Frustrating spins 1 on a polyhedron of 10 triangles and 2 quadrilaterals

All 9 sites have spin s = 1. H = Σ J Sᵢ·Sⱼ over 19 bonds:
J = 1 on 1–3, 1–6, 2–3, 2–9, 3–4, 3–5, 4–9, 5–6, 6–7, 6–8, 7–9, 8–9
J = x on 1–2, 1–7, 2–4, 3–6, 4–5, 5–8, 7–8
As x rises from 0, bound the first point x* at which the ground state's total spin changes.

Bounds are rounded outwards (lower ones down, upper ones up), and the intercepts and slopes of the states' lines are rounded up. Percentages come from the printed bounds.

Write H = A + xB. For x ≤ 0, Lieb–Mattis applies to the sublattices {1,2,4,5,7,8} and {3,6,9}, of spins 6×1 = 6 and 3×1 = 3, so S = 3. Let E be the lowest energy with S = 3, and F that of the other 9 sectors. Certified diagonalization (0.6 s) gives, at x = 0:
S | multiplets | energy ≥ | slope ⟨B⟩ ≤
0 | 232 | −9.964 | 1.008
1 | 603 | −11.441 | 2.514
2 | 750 | −13.085 | 3.543
3 | 672 | −14.748 | 6.643
4 | 468 | −11.931 | 6.702
5 | 258 | −8.426 | 6.783
6 | 111 | −4.261 | 6.855
The 3 sectors left out have energy ≥ 0.548.

Split B into solvable pieces, with S(…) summing spins:
  0.5 S₁·S(2,7) ≥ −0.5×1×(2 + 1) = −1.5; likewise S₅·S(4,8)
  0.5 S₂·S(1,4) ≥ −0.5×1×(2 + 1) = −1.5; likewise S₄·S(2,5), S₇·S(1,8) and S₈·S(5,7)
  S₃·S₆ ≥ −1×(1 + 1) = −2
Pairs in several pieces get their full J: 2×0.5 = 1 on 1–2, 2–4 (and pairs equivalent by symmetry). So B ≥ −2×1.5 − 4×1.5 − 2 = −11. By Weyl, F ≥ −13.085 − 11x while E's state at x = 0 gives E ≤ −14.747 + 6.643x, so x* ≥ 1.662/17.643 ≥ 0.0942.

E and F are concave, so they lie above their chords and below their states' lines ⟨A⟩ + x⟨B⟩. The spin holds while one of E's lines is under F's chords, and has changed once one of F's lines is under E's chords. A coarse scan first finds the spin changed at x = 1, so start there.
x = 1: E ≥ −8.803 with line −4.554 − 4.247x, and F ≥ −13.18 (S = 0) with line −5.172 − 8.006x.
  −14.747 + 6.643x minus F's chord is −1.662 at 0 and 5.076 at 1, so x* ≥ 1×1.662/6.738 ≥ 0.24.
  −5.172 − 8.006x minus E's chord is 9.576 at 0 and −4.375 at 1, so x* ≤ 1×9.576/13.951 ≤ 0.69.
x = 0.5: E ≥ −11.485 with line −14.671 + 6.374x, and F ≥ −11.42 (S = 2) with line −12.64 + 2.441x.
  [0, 0.5] is safe: at worst, at 0.5, −11.484 < −11.420.
  −14.671 + 6.374x minus F's chord is −0.064 at 0.5 and 4.883 at 1, so x* ≥ 0.5 + 0.5×0.064/4.947 ≥ 0.506.
  −12.64 + 2.441x minus E's chord is 0.0655 at 0.5 and −1.396 at 1, so x* ≤ 0.5 + 0.5×0.0655/1.4615 ≤ 0.523.
x = 0.53: E ≥ −11.2936 with line −14.6577 + 6.3477x, and F ≥ −11.3469 (S = 2) with line −12.6264 + 2.4145x.
  −14.6577 + 6.3477x minus F's chord is −0.06385 at 0.5 and 0.053481 at 0.53, so x* ≥ 0.5 + 0.03×0.06385/0.117331 ≥ 0.5163.
  −12.6264 + 2.4145x minus E's chord is 0.06585 at 0.5 and −0.053115 at 0.53, so x* ≤ 0.5 + 0.03×0.06585/0.118965 ≤ 0.5167.

So 0.5163 ≤ x* ≤ 0.5167. The width is 0.077% of the lower end, and Weyl's bound reached 18% of that end. To first order in x, S = 2 would cross at (−13.085 + 14.748)/(6.643 − 3.543) ≈ 0.536. Classical spins start to cant near 0.500. Further diagonalization finds a ground state with S = 2 at x = 0.518; S = 0 at x = 1, 1.5 and 2; S = 1 at x = 3, 5 and 10.